# Anderson's bound from overlapping clusters, with boundary terms: 8 electrons in 7 orbitals of maleimide

Maleimide (C₄H₃NO₂, SMILES O=C1C=CC(=O)N1, with its heavy atoms numbered from the left). Bond lengths in Å: O1–C2, C5–O6 1.20; N–H10 1.01. We keep 8 electrons in 7 atom-centred combinations of RHF/6-31G orbitals, and freeze the other 42. They are 1 = sp(N→H10), 2 = s(H10), 3 = p(O1), 4 = p(C2), 5 = p(C5), 6 = p(O6), 7 = p(N). Only the Coulomb integrals (pp|qq) and the larger exchange integrals (pq|pq) are kept, and the mean field of the others is included in h. Off-diagonal elements of h that are smaller than 40 millihartree are dropped.

H = Σ h_pq E_pq + ½ Σ (pq|rs) (E_pq E_rs − δ_qr E_ps), where E_pq = a†_p↑ a_q↑ + a†_p↓ a_q↓. It is defined by these rounded integrals, in units of 10 millihartree, with h_pq = h_qp and (pq|rs) = (qp|rs) = (rs|pq). Any others are zero.
h11 = −360, h22 = −249, h33 = −222, h44 = −233, h55 = −233, h66 = −222, h77 = −327, h12 = −44, h34 = −18, h47 = −13, h56 = −18, h57 = −13
(11|11) = 95, (11|22) = 53, (11|33) = 22, (11|44) = 31, (11|55) = 31, (11|66) = 22, (11|77) = 71, (22|22) = 80, (22|33) = 19, (22|44) = 23, (22|55) = 23, (22|66) = 19, (22|77) = 41, (33|33) = 81, (33|44) = 37, (33|55) = 15, (33|66) = 12, (33|77) = 22, (44|44) = 64, (44|55) = 22, (44|66) = 15, (44|77) = 33, (55|55) = 64, (55|66) = 37, (55|77) = 33, (66|66) = 81, (66|77) = 22, (77|77) = 71
(17|17) = 8

Proved bounds are rounded outwards, and the gaps between them come from the printed numbers. Means, estimates and other approximate numbers below are rounded one at a time, so a list of them can miss its exact total in the last digit, and one that shows as zero may just be small. The bounds and gains that are used to compare choices come from unrounded coefficients, so a proof with rounded ones can differ from them. Choices that are combined are tuned again together, so their gains do not simply add.

The aim is to bound the lowest energy E of 8 electrons from below. If H is a sum of terms H_c on small clusters, and each has the lowest level e_c, then every H_c − e_c is a sum of squares, and E ≥ Σ e_c. Let z1 = E_11 − 1 be the excess of electrons in orbital 1, S1 its spin, T12 = E_12 + E_21 a hop and P12 = (E_12² + E_21²)/2 a pair hop, and so on.

## A trial state

For an upper bound use a Gutzwiller state ψ. Start from the determinant with these molecular orbitals, given as unnormalized combinations of orbitals 1 to 7:
two electrons in each of (10, 7, 0, 0, 0, 0, 0), (0, 0, 50, 21, −1, 1, −1), (0, 0, 1, −1, 21, 50, −1) and (0, 0, −2, 5, 5, −2, 25)
Expand it in occupations of the original orbitals, and multiply each term by g_p for every doubly occupied p, with g = (0.8, 0.85, 0.45, 0.9, 0.9, 0.45, 0.65).
Summing exactly over its determinants gives ⟨z⟩ ≈ (0.26, −0.26, 0.33, −0.21, −0.21, 0.33, 0.75) and E ≤ −1423.78.

## Making H short-ranged

Choose a few clusters so that every hop and exchange integral lies in one, preferring those whose couplings are strong and share an orbital: A = {1, 2, 7}, B = {1, 4, 7}, C = {3, 4, 7}, D = {4, 5, 7} and F = {5, 6, 7}. We allow at most five clusters of three orbitals, and stop sooner if an extra one would add little in that respect.
In terms of the z, H has the constant −1247, the linear terms −86.5 z1 − 31 z2 − 54.5 z3 − 40 z4 − 40 z5 − 54.5 z6 − 73.5 z7, and the repulsion ½ Σ J_pq z_p z_q, with J_pq = (pp|qq) − ½ (pq|pq) for p ≠ q and J_pp = (pp|pp). An exchange integral also contributes (pq|pq)(P_pq − 2 S_p·S_q). The repulsion reaches beyond the clusters, so split it into a part that fits inside them and a long-ranged part W(z) that is a sum of squares when the charges add up to zero. The more is kept inside, the less is lost with W. Tuned numerically for clusters that share each term equally, and rounded, the part inside is
14.7 z1² + 24.7 z2² + 21.9 z3² + 7.8 z4² + 16.9 z5² + 27.5 z6² + 13.9 z7² + 10.1 z1 z2 + 1.7 z1 z4 + 15 z1 z7 + 8.2 z2 z7 − 4.5 z3 z4 + 0.2 z3 z7 + 1.3 z4 z5 + 2.9 z4 z7 + 10.7 z5 z6 + 6.6 z5 z7 + 4.8 z6 z7
Exact elimination shows that the rest, W, is nonnegative for charges that add up to zero. So W(z − m) ≥ 0 for m = (0.3, −0.3, 0.3, −0.2, −0.2, 0.3, 0.8), which is near ⟨z⟩ and has the same sum as z. Dropping that square leaves W(z) − W(z − m), which has at most a constant and terms that are linear in z. Since Σ z = 1, we can also take a tuned chemical potential μ = −19.5 from every linear term and put it in the constant, which matters because the number of electrons in a cluster is not fixed. Then
H ≥ −1285.858 − 17.45 z1 + 20.63 z2 − 13.2 z3 + 8.6 z4 + 5.23 z5 − 17.2 z6 − 13.28 z7 + 14.7 z1² + 24.7 z2² + 21.9 z3² + 7.8 z4² + 16.9 z5² + 27.5 z6² + 13.9 z7² + 10.1 z1 z2 + 1.7 z1 z4 + 15 z1 z7 + 8.2 z2 z7 − 4.5 z3 z4 + 0.2 z3 z7 + 1.3 z4 z5 + 2.9 z4 z7 + 10.7 z5 z6 + 6.6 z5 z7 + 4.8 z6 z7 − 44 T12 − 16 S1·S7 + 8 P17 − 18 T34 − 13 T47 − 18 T56 − 13 T57

## Equal shares

Divide each term about equally among the clusters that contain it:
HA = −8.7 z1 + 20.63 z2 − 2.7 z7 + 7.3 z1² + 24.7 z2² + 2.8 z7² + 10.1 z1 z2 − 44 T12 + 7.5 z1 z7 − 8 S1·S7 + 4 P17 + 8.2 z2 z7
HB = −8.75 z1 + 2.9 z4 − 2.7 z7 + 7.4 z1² + 2.6 z4² + 2.8 z7² + 1.7 z1 z4 + 7.5 z1 z7 − 8 S1·S7 + 4 P17 + z4 z7 − 4.3 T47
HC = −13.2 z3 + 2.9 z4 − 2.7 z7 + 21.9 z3² + 2.6 z4² + 2.8 z7² − 4.5 z3 z4 − 18 T34 + 0.2 z3 z7 + z4 z7 − 4.3 T47
HD = 2.8 z4 + 2.6 z5 − 2.7 z7 + 2.6 z4² + 8.4 z5² + 2.8 z7² + 1.3 z4 z5 + 0.9 z4 z7 − 4.4 T47 + 3.3 z5 z7 − 6.5 T57
HF = 2.63 z5 − 17.2 z6 − 2.48 z7 + 8.5 z5² + 27.5 z6² + 2.7 z7² + 10.7 z5 z6 − 18 T56 + 3.3 z5 z7 − 6.5 T57 + 4.8 z6 z7

| cluster | lowest level, rounded down, with its three best numbers of electrons |
| --- | --- |
| A | −75.87 with 2 (singlet); −81.55 with 3 (doublet); −81.57 with 4 (singlet) |
| B | −5.59 with 2 (singlet); −8.26 with 3 (doublet); −8.18 with 4 (singlet) |
| C | −21.34 with 2 (singlet); −26.87 with 3 (doublet); −27.32 with 4 (singlet) |
| D | −12.51 with 2 (singlet); −12.56 with 3 (doublet); −8.22 with 4 (singlet) |
| F | −24.68 with 2 (singlet); −30.06 with 3 (doublet); −29.96 with 4 (singlet) |

So E ≥ −1285.858 − 81.57 − 8.26 − 27.32 − 12.56 − 30.06 = −1445.628.

## Where the clusters disagree

The bound can be low because we dropped a square, or because the separate ground states of the clusters fail to fit together into one state of all the electrons. To fit, they must at least agree about the orbitals that they share. We compare seven types of operator on those orbitals: charges, squared charges, products of charges, hops, spin couplings, pair hops and hops times charges, by which we mean (z_p + z_q) T_pq. Here are the means in those ground states, for up to three operators of each type, on which they differ most.

| operator | in each cluster | in ψ |
| --- | --- | --- |
| z1 | 0.26 in A, 0.00 in B | 0.26 |
| z4 | −0.33 in B, −0.16 in C, −0.12 in D | −0.21 |
| z7 | 1.00 in A, 0.33 in B, 0.92 in C, 0.24 in D, −0.02 in F | 0.75 |
| z1² | 0.48 in A, 0.00 in B | 0.45 |
| z4² | 0.44 in B, 0.38 in C, 0.24 in D | 0.39 |
| z7² | 1.00 in A, 0.44 in B, 0.92 in C, 0.45 in D, 0.08 in F | 0.76 |
| z1 z7 | 0.26 in A, 0.00 in B | 0.19 |
| S1·S7 | 0.00 in A, 0.11 in B | 0.00 |
| z4 z7 | −0.44 in B, −0.20 in C, −0.19 in D | −0.23 |
| T47 | 1.75 in B, 0.62 in C, 1.11 in D | 0.76 |
| S4·S7 | −0.38 in B, −0.03 in C, −0.17 in D | −0.05 |
| P47 | 0.30 in B, 0.03 in C, 0.15 in D | 0.04 |
| (z4 + z7) T47 | 0.00 in B, 0.32 in C, 0.04 in D | 0.29 |
| z5 z7 | −0.27 in D, −0.05 in F | −0.23 |
| T57 | 1.51 in D, 0.61 in F | 0.76 |
| S5·S7 | −0.31 in D, −0.06 in F | −0.05 |
| P57 | 0.23 in D, 0.05 in F | 0.04 |
| (z5 + z7) T57 | 0.08 in D, −0.14 in F | 0.29 |

Adding x times an operator to one cluster and taking it from another leaves the sum unchanged. To first order it raises the bound by x times the difference of the means, so it should be added where its mean is larger. But that holds only until another level of a cluster becomes its lowest, which can be almost at once, as tuning μ tends to leave two levels nearly tied. So the means are only a guide. Even operators that aren't in H can be moved.

Here is the bound when some types of operator may be moved in the best way, with μ and the split of the repulsion tuned again each time (computed, not proved). With exactly equal shares it is about −1445.39, and all the types together would give about −1427.10. To find which of them matter, add them one at a time, best first. Stop at four, or once all the rest would gain less than 1 millihartree or 8% of the remaining gap to the upper bound. Besides rounding, two things can make a proof fall short of these bounds: its tuning favours small coefficients, and leaves W a safety margin.

Alone: charges, −1433.70; squared charges, −1437.45; products of charges, −1443.99; hops, −1439.68; spin couplings, −1439.56; pair hops, −1443.02; hops times charges, −1444.06. Take the charges.

Adding next: squared charges, −1430.74; products of charges, −1432.70; hops, −1433.29; spin couplings, −1432.32; pair hops, −1433.27; hops times charges, −1433.06. Take the squared charges.

Adding next: products of charges, −1430.07; hops, −1428.63; spin couplings, −1429.76; pair hops, −1430.01; hops times charges, −1430.54. Take the hops.

Adding next: products of charges, −1427.70; spin couplings, −1428.50; pair hops, −1428.43; hops times charges, −1428.60. Take the products of charges.

## A second bound

Tuned again for that choice, and rounded, the part inside is
10.5 z1² + 10.4 z2² + 34.5 z3² + 21 z4² + 20.9 z5² + 34.5 z6² + 5.8 z7² − 10.5 z1 z2 + 0.1 z1 z4 + 17.1 z1 z7 − 1.1 z2 z7 + 22 z3 z4 − 11.7 z3 z7 − 7.6 z4 z7 + 22 z5 z6 − 7.7 z5 z7 − 11.7 z6 z7
Exact elimination shows that the new W is also nonnegative for charges that add up to zero. With the same m, and μ = −11.8,
H ≥ −1283.037 − 30.81 z1 + 17.97 z2 − 13.64 z3 + 6.85 z4 + 6.92 z5 − 13.64 z6 − 7.88 z7 + 10.5 z1² + 10.4 z2² + 34.5 z3² + 21 z4² + 20.9 z5² + 34.5 z6² + 5.8 z7² − 10.5 z1 z2 + 0.1 z1 z4 + 17.1 z1 z7 − 1.1 z2 z7 + 22 z3 z4 − 11.7 z3 z7 − 7.6 z4 z7 + 22 z5 z6 − 7.7 z5 z7 − 11.7 z6 z7 − 44 T12 − 16 S1·S7 + 8 P17 − 18 T34 − 13 T47 − 18 T56 − 13 T57

Letting the charges, squared charges, hops and products of charges move, and rounding, gives
HA = −28.1 z1 + 17.97 z2 − 5.8 z7 + 9.6 z1² + 10.4 z2² + z7² − 10.5 z1 z2 − 44 T12 + 15.3 z1 z7 − 8 S1·S7 + 4 P17 − 1.1 z2 z7
HB = −2.71 z1 + 0.2 z4 − 6.3 z7 + 0.9 z1² + 0.1 z4² + 4.2 z7² + 0.1 z1 z4 + 1.8 z1 z7 − 8 S1·S7 + 4 P17 − 0.2 z4 z7 − 0.1 T47
HC = −13.64 z3 + 6.7 z4 + 2.1 z7 + 34.5 z3² + 20.9 z4² + 0.3 z7² + 22 z3 z4 − 18 T34 − 11.7 z3 z7 − 7.4 z4 z7 − 12.9 T47
HD = −0.05 z4
HF = 6.92 z5 − 13.64 z6 + 2.12 z7 + 20.9 z5² + 34.5 z6² + 0.3 z7² + 22 z5 z6 − 18 T56 − 7.7 z5 z7 − 13 T57 − 11.7 z6 z7

| cluster | lowest level, rounded down, with its three best numbers of electrons |
| --- | --- |
| A | −82.38 with 2 (singlet); −82.42 with 3 (doublet); −82.36 with 4 (singlet) |
| B | −2.13 with 3 (doublet); −2.17 with 4 (singlet); −2.13 with 5 (doublet) |
| C | −30.07 with 2 (singlet); −30.08 with 3 (doublet); −30.12 with 4 (singlet) |
| D | −0.05 with 2 (singlet); −0.05 with 4 (singlet); −0.05 with 6 (singlet) |
| F | −30.22 with 2 (singlet); −30.18 with 3 (doublet); −30.15 with 4 (singlet) |

So E ≥ −1283.037 − 82.42 − 2.17 − 30.12 − 0.05 − 30.22 = −1428.017.

The lower bound is at most 4.24 below the upper bound. Evaluating each nonnegative part in ψ shows where that slack lies.

| part | slack |
| --- | --- |
| the dropped square W(z − m) | 2.46 |
| cluster A, above its lowest level | 0.32 |
| cluster B, above its lowest level | 0.67 |
| cluster C, above its lowest level | 0.33 |
| cluster D, above its lowest level | 0.06 |
| cluster F, above its lowest level | 0.39 |
| rounding of the total and of the rows above | 0.01 |

## Result

So, rounding outwards, −1428.02 ≤ E ≤ −1423.78 is proved for this Hamiltonian. The window is 4.24 wide (about 42 millihartree). Diagonalizing in floating point gives E ≈ −1424.24, which isn't part of the proof.

# The same method for 8 electrons in 7 orbitals of maleimide with its N–H10 bond stretched to 1.20 Å

Maleimide (C₄H₃NO₂, SMILES O=C1C=CC(=O)N1, with its heavy atoms numbered from the left), with its N–H10 bond stretched from 1.01 to 1.20 Å. We keep 8 electrons in 7 atom-centred combinations of RHF/6-31G orbitals, and freeze the other 42. They are 1 = sp(N→H10), 2 = s(H10), 3 = p(O1), 4 = p(C2), 5 = p(C5), 6 = p(O6), 7 = p(N). Only the Coulomb integrals (pp|qq) and the larger exchange integrals (pq|pq) are kept, and the mean field of the others is included in h. Off-diagonal elements of h that are smaller than 40 millihartree are dropped.

H = Σ h_pq E_pq + ½ Σ (pq|rs) (E_pq E_rs − δ_qr E_ps), where E_pq = a†_p↑ a_q↑ + a†_p↓ a_q↓. It is defined by these rounded integrals, in units of 10 millihartree, with h_pq = h_qp and (pq|rs) = (qp|rs) = (rs|pq). Any others are zero.
h11 = −350, h22 = −241, h33 = −221, h44 = −232, h55 = −232, h66 = −221, h77 = −321, h12 = −33, h34 = −18, h47 = −13, h56 = −18, h57 = −13
(11|11) = 91, (11|22) = 48, (11|33) = 22, (11|44) = 31, (11|55) = 31, (11|66) = 22, (11|77) = 69, (22|22) = 76, (22|33) = 19, (22|44) = 22, (22|55) = 22, (22|66) = 19, (22|77) = 37, (33|33) = 81, (33|44) = 37, (33|55) = 15, (33|66) = 12, (33|77) = 22, (44|44) = 64, (44|55) = 22, (44|66) = 15, (44|77) = 33, (55|55) = 64, (55|66) = 37, (55|77) = 33, (66|66) = 81, (66|77) = 22, (77|77) = 71
(17|17) = 8

The aim is to bound the lowest energy E of 8 electrons from below.

## A trial state

For an upper bound use a Gutzwiller state ψ. Start from the determinant with these molecular orbitals, given as unnormalized combinations of orbitals 1 to 7:
two electrons in each of (10, 7, 0, 0, 0, 0, 0), (0, 0, 50, 21, −1, 1, −1), (0, 0, 1, −1, 21, 50, −1) and (0, 0, −2, 5, 5, −2, 25)
Expand it in occupations of the original orbitals, and multiply each term by g_p for every doubly occupied p, with g = (0.75, 0.8, 0.45, 0.95, 0.95, 0.45, 0.65).
Summing exactly over its determinants gives ⟨z⟩ ≈ (0.24, −0.24, 0.32, −0.19, −0.19, 0.32, 0.74) and E ≤ −1385.00.

## Making H short-ranged

Choose a few clusters so that every hop and exchange integral lies in one, preferring those whose couplings are strong and share an orbital: A = {1, 2, 7}, B = {1, 4, 7}, C = {3, 4, 7}, D = {4, 5, 7} and F = {5, 6, 7}. We allow at most five clusters of three orbitals, and stop sooner if an extra one would add little in that respect.
In terms of the z, H has the constant −1232, the linear terms −85.5 z1 − 36 z2 − 53.5 z3 − 40 z4 − 40 z5 − 53.5 z6 − 73.5 z7, and the repulsion ½ Σ J_pq z_p z_q, with J_pq = (pp|qq) − ½ (pq|pq) for p ≠ q and J_pp = (pp|pp). An exchange integral also contributes (pq|pq)(P_pq − 2 S_p·S_q). The repulsion reaches beyond the clusters, so split it into a part that fits inside them and a long-ranged part W(z) that is a sum of squares when the charges add up to zero. Tuned numerically for clusters that share each term equally, and rounded, the part inside is
15.2 z1² + 22.8 z2² + 23 z3² + 8.1 z4² + 17.1 z5² + 28.9 z6² + 13.1 z7² + 7.7 z1 z2 + 1.8 z1 z4 + 15.2 z1 z7 + 6.8 z2 z7 − 2.6 z3 z4 + 0.5 z3 z7 + 0.1 z4 z5 + 1.5 z4 z7 + 12.9 z5 z6 + 5.3 z5 z7 + 5.5 z6 z7
Exact elimination shows that the rest, W, is nonnegative for charges that add up to zero. So W(z − m) ≥ 0 for m = (0.3, −0.2, 0.3, −0.2, −0.2, 0.3, 0.7), which is near ⟨z⟩ and has the same sum as z. Dropping that square leaves W(z) − W(z − m), which has at most a constant and terms that are linear in z. Since Σ z = 1, we can also take a tuned chemical potential μ = −19.1 from every linear term and put it in the constant, which matters because the number of electrons in a cluster is not fixed. Then
H ≥ −1269.248 − 20.26 z1 + 12.85 z2 − 13.37 z3 + 7.95 z4 + 4.78 z5 − 17.31 z6 − 14.58 z7 + 15.2 z1² + 22.8 z2² + 23 z3² + 8.1 z4² + 17.1 z5² + 28.9 z6² + 13.1 z7² + 7.7 z1 z2 + 1.8 z1 z4 + 15.2 z1 z7 + 6.8 z2 z7 − 2.6 z3 z4 + 0.5 z3 z7 + 0.1 z4 z5 + 1.5 z4 z7 + 12.9 z5 z6 + 5.3 z5 z7 + 5.5 z6 z7 − 33 T12 − 16 S1·S7 + 8 P17 − 18 T34 − 13 T47 − 18 T56 − 13 T57

## Equal shares

Divide each term about equally among the clusters that contain it:
HA = −10.1 z1 + 12.85 z2 − 2.9 z7 + 7.6 z1² + 22.8 z2² + 2.6 z7² + 7.7 z1 z2 − 33 T12 + 7.6 z1 z7 − 8 S1·S7 + 4 P17 + 6.8 z2 z7
HB = −10.16 z1 + 2.6 z4 − 2.9 z7 + 7.6 z1² + 2.7 z4² + 2.6 z7² + 1.8 z1 z4 + 7.6 z1 z7 − 8 S1·S7 + 4 P17 + 0.5 z4 z7 − 4.3 T47
HC = −13.37 z3 + 2.6 z4 − 2.9 z7 + 23 z3² + 2.7 z4² + 2.6 z7² − 2.6 z3 z4 − 18 T34 + 0.5 z3 z7 + 0.5 z4 z7 − 4.3 T47
HD = 2.75 z4 + 2.4 z5 − 2.9 z7 + 2.7 z4² + 8.6 z5² + 2.6 z7² + 0.1 z4 z5 + 0.5 z4 z7 − 4.4 T47 + 2.6 z5 z7 − 6.5 T57
HF = 2.38 z5 − 17.31 z6 − 2.98 z7 + 8.5 z5² + 28.9 z6² + 2.7 z7² + 12.9 z5 z6 − 18 T56 + 2.7 z5 z7 − 6.5 T57 + 5.5 z6 z7

| cluster | lowest level, rounded down, with its three best numbers of electrons |
| --- | --- |
| A | −53.17 with 2 (singlet); −58.5 with 3 (doublet); −58.53 with 4 (singlet) |
| B | −6.83 with 2 (singlet); −9.24 with 3 (doublet); −9.24 with 4 (singlet) |
| C | −21.64 with 2 (singlet); −27.06 with 3 (doublet); −27.72 with 4 (singlet) |
| D | −12.28 with 2 (singlet); −12.27 with 3 (doublet); −8.17 with 4 (singlet) |
| F | −24.8 with 2 (singlet); −30.27 with 3 (doublet); −30.3 with 4 (singlet) |

So E ≥ −1269.248 − 58.53 − 9.24 − 27.72 − 12.28 − 30.3 = −1407.318.

## Where the clusters disagree

The bound can be low because we dropped a square, or because the separate ground states of the clusters fail to fit together into one state of all the electrons. Here are the means in those ground states, for up to three operators of each type, on which they differ most.

| operator | in each cluster | in ψ |
| --- | --- | --- |
| z1 | 0.23 in A, 0.95 in B | 0.24 |
| z4 | −0.42 in B, −0.15 in C, −0.82 in D | −0.19 |
| z7 | 1.00 in A, −0.53 in B, 0.92 in C, 0.16 in D, 0.91 in F | 0.74 |
| z1² | 0.46 in A, 1.00 in B | 0.42 |
| z4² | 0.42 in B, 0.38 in C, 0.83 in D | 0.40 |
| z7² | 1.00 in A, 0.58 in B, 0.93 in C, 0.43 in D, 0.91 in F | 0.76 |
| z1 z7 | 0.23 in A, −0.58 in B | 0.18 |
| P17 | −0.01 in A, −0.24 in B | 0.00 |
| z4 z7 | 0.00 in B, −0.19 in C, −0.24 in D | −0.22 |
| T47 | 0.97 in B, 0.59 in C, 0.90 in D | 0.77 |
| S4·S7 | 0.00 in B, −0.03 in C, −0.07 in D | −0.05 |
| P47 | 0.00 in B, 0.03 in C, 0.06 in D | 0.04 |
| (z4 + z7) T47 | −0.96 in B, 0.31 in C, −0.39 in D | 0.30 |
| z5 z7 | −0.35 in D, −0.23 in F | −0.22 |
| T57 | 1.69 in D, 0.67 in F | 0.77 |
| S5·S7 | −0.36 in D, −0.04 in F | −0.05 |
| P57 | 0.26 in D, 0.03 in F | 0.04 |
| (z5 + z7) T57 | −0.17 in D, 0.31 in F | 0.30 |

Here is the bound when some types of operator may be moved in the best way, with μ and the split of the repulsion tuned again each time (computed, not proved). With exactly equal shares it is about −1407.11, and all the types together would give about −1388.85.

Alone: charges, −1395.41; squared charges, −1399.01; products of charges, −1405.69; hops, −1401.22; spin couplings, −1400.98; pair hops, −1404.62; hops times charges, −1405.61. Take the charges.

Adding next: squared charges, −1392.45; products of charges, −1394.77; hops, −1395.02; spin couplings, −1394.11; pair hops, −1395.04; hops times charges, −1394.88. Take the squared charges.

Adding next: products of charges, −1391.69; hops, −1390.57; spin couplings, −1391.54; pair hops, −1391.70; hops times charges, −1392.23. Take the hops.

Adding next: products of charges, −1389.41; spin couplings, −1390.45; pair hops, −1390.36; hops times charges, −1390.53. Take the products of charges.

## A second bound

Tuned again for that choice, and rounded, the part inside is
25.1 z1² + 25 z2² + 34.5 z3² + 21 z4² + 20.9 z5² + 34.5 z6² + 5.5 z7² + 19 z1 z2 + 0.2 z1 z4 + 15 z1 z7 − 3.5 z2 z7 + 22 z3 z4 − 11.5 z3 z7 − 7.9 z4 z7 + 22 z5 z6 − 8 z5 z7 − 11.5 z6 z7
Exact elimination shows that the new W is also nonnegative for charges that add up to zero. With the same m, and μ = −12.8,
H ≥ −1267.606 − 30.42 z1 + 11.25 z2 − 13.25 z3 + 6.47 z4 + 6.56 z5 − 13.25 z6 − 8.08 z7 + 25.1 z1² + 25 z2² + 34.5 z3² + 21 z4² + 20.9 z5² + 34.5 z6² + 5.5 z7² + 19 z1 z2 + 0.2 z1 z4 + 15 z1 z7 − 3.5 z2 z7 + 22 z3 z4 − 11.5 z3 z7 − 7.9 z4 z7 + 22 z5 z6 − 8 z5 z7 − 11.5 z6 z7 − 33 T12 − 16 S1·S7 + 8 P17 − 18 T34 − 13 T47 − 18 T56 − 13 T57

Letting the charges, squared charges, hops and products of charges move, and rounding, gives
HA = −27.9 z1 + 11.25 z2 − 6.1 z7 + 24.2 z1² + 25 z2² + 1.2 z7² + 19 z1 z2 − 33 T12 + 13.4 z1 z7 − 8 S1·S7 + 4 P17 − 3.5 z2 z7
HB = −2.52 z1 + 0.3 z4 − 5.9 z7 + 0.9 z1² + 0.2 z4² + 3.8 z7² + 0.2 z1 z4 + 1.6 z1 z7 − 8 S1·S7 + 4 P17 − 0.4 z4 z7 − 0.2 T47
HC = −13.25 z3 + 6.2 z4 + 2 z7 + 34.5 z3² + 20.8 z4² + 0.3 z7² + 22 z3 z4 − 18 T34 − 11.5 z3 z7 − 7.5 z4 z7 − 12.8 T47
HD = −0.03 z4
HF = 6.56 z5 − 13.25 z6 + 1.92 z7 + 20.9 z5² + 34.5 z6² + 0.2 z7² + 22 z5 z6 − 18 T56 − 8 z5 z7 − 13 T57 − 11.5 z6 z7

| cluster | lowest level, rounded down, with its three best numbers of electrons |
| --- | --- |
| A | −59.83 with 2 (singlet); −59.85 with 3 (doublet); −59.85 with 4 (singlet) |
| B | −2.18 with 3 (doublet); −2.19 with 4 (singlet); −2.16 with 5 (doublet) |
| C | −29.86 with 2 (singlet); −29.86 with 3 (doublet); −29.82 with 4 (singlet) |
| D | −0.03 with 2 (singlet); −0.03 with 4 (singlet); −0.03 with 6 (singlet) |
| F | −30.08 with 2 (singlet); −30.03 with 3 (doublet); −30.04 with 4 (singlet) |

So E ≥ −1267.606 − 59.85 − 2.19 − 29.86 − 0.03 − 30.08 = −1389.616.

The lower bound is at most 4.62 below the upper bound.

| part | slack |
| --- | --- |
| the dropped square W(z − m) | 2.89 |
| cluster A, above its lowest level | 0.36 |
| cluster B, above its lowest level | 0.70 |
| cluster C, above its lowest level | 0.31 |
| cluster D, above its lowest level | 0.04 |
| cluster F, above its lowest level | 0.32 |

## Result

So, rounding outwards, −1389.62 ≤ E ≤ −1385.00 is proved for this Hamiltonian. The window is 4.62 wide (about 46 millihartree). Diagonalizing in floating point gives E ≈ −1385.53, which isn't part of the proof.

# The same method for 8 electrons in 7 orbitals of maleimide with its N–H10 bond stretched to 2.15 Å

Maleimide (C₄H₃NO₂, SMILES O=C1C=CC(=O)N1, with its heavy atoms numbered from the left), with its N–H10 bond stretched from 1.01 to 2.15 Å. Bond lengths in Å: O1–C2, C5–O6 1.20. We keep 8 electrons in 7 atom-centred combinations of RHF/6-31G orbitals, and freeze the other 42. They are 1 = sp(N→H10), 2 = s(H10), 3 = p(O1), 4 = p(C2), 5 = p(C5), 6 = p(O6), 7 = p(N). Only the Coulomb integrals (pp|qq) and the larger exchange integrals (pq|pq) are kept, and the mean field of the others is included in h. Off-diagonal elements of h that are smaller than 40 millihartree are dropped.

H = Σ h_pq E_pq + ½ Σ (pq|rs) (E_pq E_rs − δ_qr E_ps), where E_pq = a†_p↑ a_q↑ + a†_p↓ a_q↓. It is defined by these rounded integrals, in units of 10 millihartree, with h_pq = h_qp and (pq|rs) = (qp|rs) = (rs|pq). Any others are zero.
h11 = −333, h22 = −202, h33 = −219, h44 = −229, h55 = −229, h66 = −219, h77 = −310, h12 = −14, h34 = −18, h47 = −13, h56 = −18, h57 = −13
(11|11) = 80, (11|22) = 32, (11|33) = 22, (11|44) = 30, (11|55) = 30, (11|66) = 22, (11|77) = 65, (22|22) = 59, (22|33) = 16, (22|44) = 18, (22|55) = 18, (22|66) = 16, (22|77) = 27, (33|33) = 81, (33|44) = 37, (33|55) = 15, (33|66) = 12, (33|77) = 22, (44|44) = 64, (44|55) = 22, (44|66) = 15, (44|77) = 33, (55|55) = 64, (55|66) = 37, (55|77) = 33, (66|66) = 81, (66|77) = 22, (77|77) = 71
(17|17) = 8

The aim is to bound the lowest energy E of 8 electrons from below.

## A trial state

For an upper bound use a Gutzwiller state ψ. Start from the determinant with these molecular orbitals, given as unnormalized combinations of orbitals 1 to 7:
two electrons in each of (5, 3, 0, 0, 0, 0, 0), (0, 0, 50, 22, −1, 1, −1), (0, 0, 1, −1, 22, 50, −1) and (0, 0, −2, 5, 5, −2, 25)
Expand it in occupations of the original orbitals, and multiply each term by g_p for every doubly occupied p, with g = (0.55, 0.55, 0.45, 0.95, 0.95, 0.45, 0.7).
Summing exactly over its determinants gives ⟨z⟩ ≈ (0.25, −0.25, 0.29, −0.18, −0.18, 0.29, 0.77) and E ≤ −1319.60.

## Making H short-ranged

Choose a few clusters so that every hop and exchange integral lies in one, preferring those whose couplings are strong and share an orbital: A = {1, 2, 7}, B = {1, 4, 7}, C = {3, 4, 7}, D = {4, 5, 7} and F = {5, 6, 7}. We allow at most five clusters of three orbitals, and stop sooner if an extra one would add little in that respect.
In terms of the z, H has the constant −1201, the linear terms −96 z1 − 45.5 z2 − 54.5 z3 − 42 z4 − 42 z5 − 54.5 z6 − 76.5 z7, and the repulsion ½ Σ J_pq z_p z_q, with J_pq = (pp|qq) − ½ (pq|pq) for p ≠ q and J_pp = (pp|pp). An exchange integral also contributes (pq|pq)(P_pq − 2 S_p·S_q). The repulsion reaches beyond the clusters, so split it into a part that fits inside them and a long-ranged part W(z) that is a sum of squares when the charges add up to zero. Tuned numerically for clusters that share each term equally, and rounded, the part inside is
16.3 z1² + 21.4 z2² + 21.5 z3² + 9.1 z4² + 16.4 z5² + 27.7 z6² + 13.3 z7² + 6.4 z1 z2 + 1.2 z1 z4 + 16.3 z1 z7 + 5.2 z2 z7 − 3.3 z3 z4 − 0.9 z3 z7 + 0.9 z4 z5 + 1.4 z4 z7 + 10.4 z5 z6 + 4 z5 z7 + 2.7 z6 z7
Exact elimination shows that the rest, W, is nonnegative for charges that add up to zero. So W(z − m) ≥ 0 for m = (0.2, −0.2, 0.3, −0.2, −0.2, 0.3, 0.8), which is near ⟨z⟩ and has the same sum as z. Dropping that square leaves W(z) − W(z − m), which has at most a constant and terms that are linear in z. Since Σ z = 1, we can also take a tuned chemical potential μ = −20.7 from every linear term and put it in the constant, which matters because the number of electrons in a cluster is not fixed. Then
H ≥ −1240.572 − 33.74 z1 − 3.08 z2 − 10.34 z3 + 9.35 z4 + 6.32 z5 − 14.2 z6 − 15.16 z7 + 16.3 z1² + 21.4 z2² + 21.5 z3² + 9.1 z4² + 16.4 z5² + 27.7 z6² + 13.3 z7² + 6.4 z1 z2 + 1.2 z1 z4 + 16.3 z1 z7 + 5.2 z2 z7 − 3.3 z3 z4 − 0.9 z3 z7 + 0.9 z4 z5 + 1.4 z4 z7 + 10.4 z5 z6 + 4 z5 z7 + 2.7 z6 z7 − 14 T12 − 16 S1·S7 + 8 P17 − 18 T34 − 13 T47 − 18 T56 − 13 T57

## Equal shares

Divide each term about equally among the clusters that contain it:
HA = −16.9 z1 − 3.08 z2 − 3 z7 + 8.2 z1² + 21.4 z2² + 2.7 z7² + 6.4 z1 z2 − 14 T12 + 8.2 z1 z7 − 8 S1·S7 + 4 P17 + 5.2 z2 z7
HB = −16.84 z1 + 3.1 z4 − 3 z7 + 8.1 z1² + 3 z4² + 2.7 z7² + 1.2 z1 z4 + 8.1 z1 z7 − 8 S1·S7 + 4 P17 + 0.5 z4 z7 − 4.3 T47
HC = −10.34 z3 + 3.1 z4 − 3 z7 + 21.5 z3² + 3 z4² + 2.7 z7² − 3.3 z3 z4 − 18 T34 − 0.9 z3 z7 + 0.5 z4 z7 − 4.3 T47
HD = 3.15 z4 + 3.2 z5 − 3 z7 + 3.1 z4² + 8.2 z5² + 2.7 z7² + 0.9 z4 z5 + 0.4 z4 z7 − 4.4 T47 + 2 z5 z7 − 6.5 T57
HF = 3.12 z5 − 14.2 z6 − 3.16 z7 + 8.2 z5² + 27.7 z6² + 2.5 z7² + 10.4 z5 z6 − 18 T56 + 2 z5 z7 − 6.5 T57 + 2.7 z6 z7

| cluster | lowest level, rounded down, with its three best numbers of electrons |
| --- | --- |
| A | −15.24 with 2 (singlet); −20.46 with 3 (doublet); −19.94 with 4 (singlet) |
| B | −12.5 with 2 (singlet); −15.22 with 3 (doublet); −15.24 with 4 (singlet) |
| C | −21.12 with 2 (singlet); −26.77 with 3 (doublet); −27.6 with 4 (singlet) |
| D | −12.28 with 2 (singlet); −12.29 with 3 (doublet); −7.74 with 4 (singlet) |
| F | −23.48 with 2 (singlet); −29.27 with 3 (doublet); −30.11 with 4 (singlet) |

So E ≥ −1240.572 − 20.46 − 15.24 − 27.6 − 12.29 − 30.11 = −1346.272.

## Where the clusters disagree

The bound can be low because we dropped a square, or because the separate ground states of the clusters fail to fit together into one state of all the electrons. Here are the means in those ground states, for up to three operators of each type, on which they differ most.

| operator | in each cluster | in ψ |
| --- | --- | --- |
| z1 | 0.20 in A, 1.00 in B | 0.25 |
| z4 | 0.07 in B, −0.15 in C, −0.12 in D | −0.18 |
| z7 | 0.00 in A, −0.06 in B, 0.93 in C, 0.26 in D, 0.91 in F | 0.77 |
| z1² | 0.35 in A, 1.00 in B | 0.32 |
| z4² | 0.37 in B, 0.38 in C, 0.23 in D | 0.39 |
| z7² | 0.00 in A, 0.37 in B, 0.93 in C, 0.45 in D, 0.92 in F | 0.78 |
| z1 z7 | 0.00 in A, −0.07 in B | 0.19 |
| S1·S7 | 0.07 in A, 0.00 in B | 0.00 |
| P17 | 0.00 in A, −0.05 in B | 0.00 |
| z4 z7 | −0.36 in B, −0.18 in C, −0.18 in D | −0.21 |
| T47 | 1.91 in B, 0.55 in C, 1.09 in D | 0.72 |
| S4·S7 | −0.48 in B, −0.02 in C, −0.17 in D | −0.05 |
| P47 | 0.36 in B, 0.02 in C, 0.14 in D | 0.04 |
| (z4 + z7) T47 | 0.00 in B, 0.29 in C, 0.05 in D | 0.30 |
| z5 z7 | −0.27 in D, −0.23 in F | −0.21 |
| T57 | 1.50 in D, 0.64 in F | 0.72 |
| S5·S7 | −0.32 in D, −0.03 in F | −0.05 |
| P57 | 0.23 in D, 0.03 in F | 0.04 |
| (z5 + z7) T57 | 0.07 in D, 0.31 in F | 0.30 |

Here is the bound when some types of operator may be moved in the best way, with μ and the split of the repulsion tuned again each time (computed, not proved). With exactly equal shares it is about −1345.99, and all the types together would give about −1323.53.

Alone: charges, −1333.49; squared charges, −1337.38; products of charges, −1344.77; hops, −1339.71; spin couplings, −1339.30; pair hops, −1343.52; hops times charges, −1344.36. Take the charges.

Adding next: squared charges, −1332.81; products of charges, −1332.84; hops, −1330.31; spin couplings, −1330.25; pair hops, −1332.25; hops times charges, −1333.44. Take the spin couplings.

Adding next: squared charges, −1328.47; products of charges, −1330.05; hops, −1329.37; pair hops, −1329.75; hops times charges, −1330.14. Take the squared charges.

Adding next: products of charges, −1327.92; hops, −1324.78; pair hops, −1327.21; hops times charges, −1328.37. Take the hops.

## A second bound

Tuned again for that choice, and rounded, the part inside is
19.4 z1² + 18.1 z2² + 34.5 z3² + 21 z4² + 21 z5² + 34.5 z6² + 11.4 z7² + 4.6 z1 z2 + 0.1 z1 z4 + 16.9 z1 z7 − 4.4 z2 z7 + 22 z3 z4 − 5.4 z3 z7 + 0.1 z4 z5 − 1.7 z4 z7 + 22 z5 z6 − 1.8 z5 z7 − 5.4 z6 z7
Exact elimination shows that the new W is also nonnegative for charges that add up to zero. With the same m, and μ = −13.9,
H ≥ −1234.652 − 42.84 z1 − 3.16 z2 − 16.28 z3 + 2.26 z4 + 2.36 z5 − 16.28 z6 − 18.96 z7 + 19.4 z1² + 18.1 z2² + 34.5 z3² + 21 z4² + 21 z5² + 34.5 z6² + 11.4 z7² + 4.6 z1 z2 + 0.1 z1 z4 + 16.9 z1 z7 − 4.4 z2 z7 + 22 z3 z4 − 5.4 z3 z7 + 0.1 z4 z5 − 1.7 z4 z7 + 22 z5 z6 − 1.8 z5 z7 − 5.4 z6 z7 − 14 T12 − 16 S1·S7 + 8 P17 − 18 T34 − 13 T47 − 18 T56 − 13 T57

Letting the charges, spin couplings, squared charges and hops move, and rounding, gives
HA = −34.3 z1 − 3.16 z2 − 5.7 z7 + 17 z1² + 18.1 z2² + 1.5 z7² + 4.6 z1 z2 − 14 T12 + 8.4 z1 z7 − 8 S1·S7 + 4 P17 − 4.4 z2 z7
HB = −8.54 z1 + 0.3 z4 − 13.5 z7 + 2.4 z1² − 0.1 z4² + 7.1 z7² + 0.1 z1 z4 + 8.5 z1 z7 − 8 S1·S7 + 4 P17 − 0.6 z4 z7 − 1.9 T47 − 3.1 S4·S7
HC = −16.28 z3 + 1.5 z4 + 1.2 z7 + 34.5 z3² + 20.9 z4² + 0.4 z7² + 22 z3 z4 − 18 T34 − 5.4 z3 z7 − 0.6 z4 z7 − 10.8 T47 + 3.6 S4·S7
HD = 0.46 z4 + 0.7 z5 − 1.3 z7 + 0.2 z4² + 0.2 z5² + 0.7 z7² + 0.1 z4 z5 − 0.5 z4 z7 − 0.3 T47 − 0.5 S4·S7 − 0.9 z5 z7 − 0.6 T57 − 0.9 S5·S7
HF = 1.66 z5 − 16.28 z6 + 0.34 z7 + 20.8 z5² + 34.5 z6² + 1.7 z7² + 22 z5 z6 − 18 T56 − 0.9 z5 z7 − 12.4 T57 + 0.9 S5·S7 − 5.4 z6 z7

| cluster | lowest level, rounded down, with its three best numbers of electrons |
| --- | --- |
| A | −21.91 with 2 (singlet); −22.79 with 3 (doublet); −22.81 with 4 (singlet) |
| B | −7.12 with 3 (doublet); −7.09 with 4 (triplet); −7.05 with 5 (doublet) |
| C | −27.38 with 2 (singlet); −29.33 with 3 (doublet); −29.28 with 4 (singlet) |
| D | −0.91 with 2 (singlet); −0.92 with 3 (doublet); −0.9 with 4 (singlet) |
| F | −26.29 with 2 (singlet); −30.13 with 3 (doublet); −30.14 with 4 (singlet) |

So E ≥ −1234.652 − 22.81 − 7.12 − 29.33 − 0.92 − 30.14 = −1324.972.

The lower bound is at most 5.38 below the upper bound.

| part | slack |
| --- | --- |
| the dropped square W(z − m) | 2.51 |
| cluster A, above its lowest level | 0.46 |
| cluster B, above its lowest level | 1.36 |
| cluster C, above its lowest level | 0.39 |
| cluster D, above its lowest level | 0.12 |
| cluster F, above its lowest level | 0.52 |
| rounding of the total and of the rows above | 0.02 |

## Result

So, rounding outwards, −1324.98 ≤ E ≤ −1319.60 is proved for this Hamiltonian. The window is 5.38 wide (about 54 millihartree). Diagonalizing in floating point gives E ≈ −1320.32, which isn't part of the proof.